Critical couplings of the tail 1/r⁶ + 1/r⁸ outside a hard core, from Birman–Schwinger traces

In the continuum in three dimensions, H = −∇² − g v(r) (ħ = 1, mass ½), with v(r) = 1/r⁶ + 1/r⁸ outside a hard core at r = 1, where the wavefunction vanishes. Bound states with ℓ = 3 appear at couplings g₁ < g₂ < …. Bound the first two from the sums Tₙ = Σⱼ gⱼ⁻ⁿ, then repeat for ℓ = 4 and for ℓ = 5.

Bounds are rounded outwards (lower ones down, upper ones up). Percentages come from the printed numbers.

At zero energy the decaying radial function is f/r⁴, with f″ − 6f′/r = −g v f and f(∞) = 1. It fits the core when the Jost function D(g) = f(1) vanishes. In f = Σ(−g)ⁿfₙ, with f₀ = 1, the step from v fₙ to fₙ₊₁ turns r^(−p) into r^(2−p)/((p − 2)(p + 5)). With D = Σ(−g)ⁿdₙ:

v f₀ = 1/r⁶ + 1/r⁸
f₁ = 1/(44r⁴) + 1/(78r⁶)
d₁ = 1/44 + 1/78 = 61/1716 ≈ 0.03554779
v f₁ = 1/(44r¹⁰) + 61/(1716r¹²) + 1/(78r¹⁴)
f₂ = 1/(5280r⁸) + 61/(291720r¹⁰) + 1/(17784r¹²)
d₂ = 1/5280 + 61/291720 + 1/17784 = 6049/13302432 ≈ 0.0004547289
d₃ ≈ 3.032088×10⁻⁶, d₄ ≈ 1.245452×10⁻⁸, d₅ ≈ 3.473349×10⁻¹¹, d₆ ≈ 7.012484×10⁻¹⁴

Decimals are shown rounded, and later steps use unrounded values. D is the determinant Π(1 − g/gⱼ) of a positive kernel, so T₁ = d₁, T₂ = d₁T₁ − 2d₂, and so on by Newton's identities:

T₂ = 3721/2944656 − 6049/6651216 = 28073/79260324 ≈ 0.0003541873
T₃ = 1712453/136010715984 − 368989/22826973312 + 40910917/4497552259200 ≈ 5.522232×10⁻⁶
T₄ ≈ 1.9630312×10⁻⁷ − 1.6105919×10⁻⁷ + 1.0778400×10⁻⁷ − 4.981807×10⁻⁸ ≈ 9.320986×10⁻⁸
T₅ ≈ 1.607149×10⁻⁹, T₆ ≈ 2.789200×10⁻¹¹

Positivity means Tₙ^(−1/n) < g₁ < Tₙ₋₁/Tₙ. By Bonferroni's inequalities, the first zero of D cut off at order n is a lower bound for odd n and an upper one for even n. A validated node count gives 57.4383 < g₁ < 57.4384, and brackets give each printed bound's relative error, from the middle of that interval.

n | Tₙ^(−1/n) | Tₙ₋₁/Tₙ | zero at order n
1 | 28.1 (51%) | none | 28.1 (51%)
2 | 53.1 (7.6%) | 100.4 (75%) | none
3 | 56.57 (1.5%) | 64.2 (12%) | 48.4 (16%)
4 | 57.23 (0.36%) | 59.3 (3.2%) | 65.3 (14%)
5 | 57.383 (0.096%) | 58.00 (0.98%) | 57.04 (0.69%)
6 | 57.423 (0.027%) | 57.63 (0.33%) | 57.476 (0.066%)

Four traces also define a 2×2 Ritz problem, (T₁ − gT₂)(T₃ − gT₄) = (T₂ − gT₃)², or g² − 538.9684g + 28131.37 = 0. Its roots G₁ ≈ 58.557 and G₂ ≈ 480.41 give g₁ ≤ 58.6, 1.6 times closer than T₃/T₄, and g₂ ≤ 481. Taking G₂⁻⁴ ≈ 1.88×10⁻¹¹ out of T₄ raises that trace's bound from 57.2314 to g₁ ≥ 57.2343, which removes 1.4% of its error. Taking G₁⁻² ≈ 0.00029164 out of T₂ gives g₂ ≥ 126, which is 25% below the node count's g₂ ≈ 168.48.

For ℓ = 4, the divisor is (p − 2)(p + 7):
v f₀ = 1/r⁶ + 1/r⁸
f₁ = 1/(52r⁴) + 1/(90r⁶)
d₁ = 1/52 + 1/90 = 71/2340 ≈ 0.03034188
v f₁ = 1/(52r¹⁰) + 71/(2340r¹²) + 1/(90r¹⁴)
f₂ = 1/(7072r⁸) + 71/(444600r¹⁰) + 1/(22680r¹²)
d₂ = 1/7072 + 71/444600 + 1/22680 = 657469/1904666400 ≈ 0.0003451885
d₃ ≈ 2.096393×10⁻⁶, d₄ ≈ 7.966607×10⁻⁹
T₂ = 5041/5475600 − 657469/952333200 = 712651/3095082900 ≈ 0.0002302526
T₃ ≈ 6.986298×10⁻⁶ − 0.000010473669 + 6.289180×10⁻⁶ ≈ 2.801809×10⁻⁶
T₄ ≈ 8.501215×10⁻⁸ − 7.948057×10⁻⁸ + 6.360852×10⁻⁸ − 3.186643×10⁻⁸ ≈ 3.727367×10⁻⁸
Then g² − 663.4951g + 43696.63 = 0, so 71.97 ≤ g₁ ≤ 74.2 and, from T₂, 143 ≤ g₂ ≤ 590.

For ℓ = 5, the divisor is (p − 2)(p + 9):
v f₀ = 1/r⁶ + 1/r⁸
f₁ = 1/(60r⁴) + 1/(102r⁶)
d₁ = 1/60 + 1/102 = 9/340 ≈ 0.02647059
v f₁ = 1/(60r¹⁰) + 9/(340r¹²) + 1/(102r¹⁴)
f₂ = 1/(9120r⁸) + 3/(23800r¹⁰) + 1/(28152r¹²)
d₂ = 1/9120 + 3/23800 + 1/28152 = 101551/374421600 ≈ 0.0002712210
d₃ ≈ 1.512764×10⁻⁶, d₄ ≈ 5.350109×10⁻⁹
T₂ = 81/115600 − 101551/187210800 = 125911/795645900 ≈ 0.0001582500
T₃ = 125911/30057734000 − 101551/14144816000 + 310450241/68406826320000 ≈ 1.547886×10⁻⁶
T₄ ≈ 4.0973446×10⁻⁸ − 4.2920735×10⁻⁸ + 4.0043764×10⁻⁸ − 2.1400437×10⁻⁸ ≈ 1.669604×10⁻⁸
Then g² − 800.1711g + 64705.38 = 0, so 87.97 ≤ g₁ ≤ 91.3 and, from T₃, 162 ≤ g₂ ≤ 709.

In these two cases node counts give g₁ ≈ 72.332 and 88.553, and g₂ ≈ 195.87 and 224.63, so g₂/g₁ goes from 2.93 to 2.71 and 2.54. Bargmann's 1/T₁ now falls short of g₁ by 54% and 57%, and T₂^(−1/2) by 8.9% and 10%. Since 91.3 < 126, the first ℓ = 5 level binds before the second ℓ = 3 level.